Free energy of edge covers on the square lattice

Each edge of the infinite square lattice is empty (0) or carries a bond (1). A vertex has Boltzmann weight 3 with one bond; 1 with two bonds in line, two bonds at a right angle, three bonds or four bonds; and is otherwise forbidden. Bound κ = lim Z^(1/N), where Z sums these weights on a rectangle of N vertices, with the outgoing edges free. The free energy per vertex is −kT ln κ.

Bounds are rounded outwards (lower ones down, upper ones up). Gaps and percentages come from the printed numbers.

Let λₙ and μₙ be the growth factors of Z per row on an open strip and on a cylinder, with rows of n vertices. Building Z column by column instead uses a matrix S that is symmetric, because the weights are mirror symmetric. Rayleigh's principle for S, with half of a strip as trial vector, gives κ^(n−m) ≥ λₙ/λₘ for even m < n, and tr Sⁿ gives κⁿ ≤ μₙ for even n (Calkin–Wilf).

Each growth factor is the top eigenvalue of a transfer matrix T, in which a row stands for the n edges that lead to the next. Rows equivalent under spatial symmetry form one class. Entry (i, j) sums the weights of all rows of class j that can follow one of class i. Rows that are forbidden, or that nothing can follow, are left out.

With no vertices a row is one free edge, so λ₀ = 2.
Strip of 1, on 0, 1: T = [7 6; 6 4], so λ₁ = (11 + 3√17)/2 ≈ 11.685.
Strip of 2, on 00, 01, 11: T = [25 40 20; 20 34 12; 20 24 8] has the characteristic factor x³ − 67x² − 166x + 1200, so λ₂ ≈ 69.150.
Cylinder of 2, joined both ways round, on 00, 01, 11: T = [19 14 12; 7 19 6; 12 12 4] has the characteristic factor x³ − 42x² + 199x + 1036, so μ₂ ≈ 35.591.
Strip of 3, on 000, 001, 010, 011, 101, 111: T = [88 148 67 132 52 68; 74 102 66 108 40 40; 67 132 49 84 68 36; 66 108 42 64 40 24; 52 80 68 80 28 24; 68 80 36 48 24 16] maps (56, 44, 44, 36, 34, 29) to (22880, 17944, 18096, 14656, 13952, 11920), so 14656/36 ≤ λ₃ ≤ 18096/44. Numerically, λ₃ ≈ 408.77.
Cylinder of 3, on 000, 001, 011, 111: T = [28 129 78 40; 43 77 80 20; 26 80 54 12; 40 60 36 8] maps (23, 19, 15, 13) to (4785, 3912, 3084, 2704), so 3084/15 ≤ μ₃ ≤ 4785/23. Numerically, μ₃ ≈ 206.43.
Strip of 4, on 0000, 0001, 0010, 0011, 0101, 0110, 0111, 1001, 1011, 1111: T = [313 508 494 492 352 218 448 232 336 232; 254 408 422 316 302 224 364 148 236 136; 247 422 393 374 364 140 260 168 352 120; 246 316 374 332 252 120 200 104 216 80; 176 302 364 252 330 140 204 132 220 72; 218 448 280 240 280 98 168 232 240 72; 224 364 260 200 204 84 128 136 152 48; 232 296 336 208 264 232 272 100 160 80; 168 236 352 216 220 120 152 80 136 48; 232 272 240 160 144 72 96 80 96 32] maps (42, 33, 33, 27, 26, 27, 22, 26, 21, 18) to (101654, 79750, 80251, 64938, 62370, 65650, 53380, 62728, 50396, 43432), so 62370/26 ≤ λ₄ ≤ 80251/33. Numerically, λ₄ ≈ 2416.7.
Cylinder of 4, on 0000, 0001, 0011, 0101, 0111, 1111: T = [199 424 536 170 360 136; 106 441 328 157 320 68; 134 328 290 132 216 40; 85 314 264 185 220 36; 90 320 216 110 144 24; 136 272 160 72 96 16] maps (31, 24, 20, 19, 16, 14) to (37959, 29485, 24350, 22990, 19520, 17072), so 22990/19 ≤ μ₄ ≤ 29485/24. Numerically, μ₄ ≈ 1221.9.

Each eigenvalue lies between a Rayleigh quotient and the largest ratio (Tv)ᵢ/vᵢ of a positive vector (Collatz–Wielandt), and what follows uses those enclosures unrounded, or the exact values. The table takes the best m, and gives the least gap so far in ln κ over the estimated entropy, Δ ≈ 1.12 per vertex.
n | m | κ ≥ | κ ≤ | gap/Δ | time
1 | 0 | 5.8423 | – | – | <0.01 s
2 | 0 | 5.8800 | 5.9659 | 1.3% | <0.01 s
3 | 2 | 5.9114 | – | 0.82% | <0.01 s
4 | 2 | 5.91177 | 5.91233 | 0.0085% | <0.01 s
5 | 4 | 5.91205 | – | 0.0042% | <0.01 s
6 | 4 | 5.9120579 | 5.9120627 | 7.2×10⁻⁵% | <0.01 s
7 | 6 | 5.9120605 | – | 3.3×10⁻⁵% | <0.01 s
8 | 6 | 5.912060549 | 5.912060593 | 6.6×10⁻⁷% | <0.01 s

Parity matters here: λ₂/λ₁ = 5.9180 exceeds κ and μ₃^(1/3) = 5.9100 is below κ. In ln κ, the row n = 4 lies 0.0044% of Δ below the best lower bound and 0.0041% above the best upper one, whereas the naive λ₄^(1/4) = 7.011 lies 15% above the upper.

Altogether 1.7769944253 ≤ ln κ ≤ 1.7769944328. Averaging each vertex weight independently, like Pauling, gives κ ≈ 4 × 23/16 = 5.7500, whose logarithm lies 2.5% of Δ below the lower bound.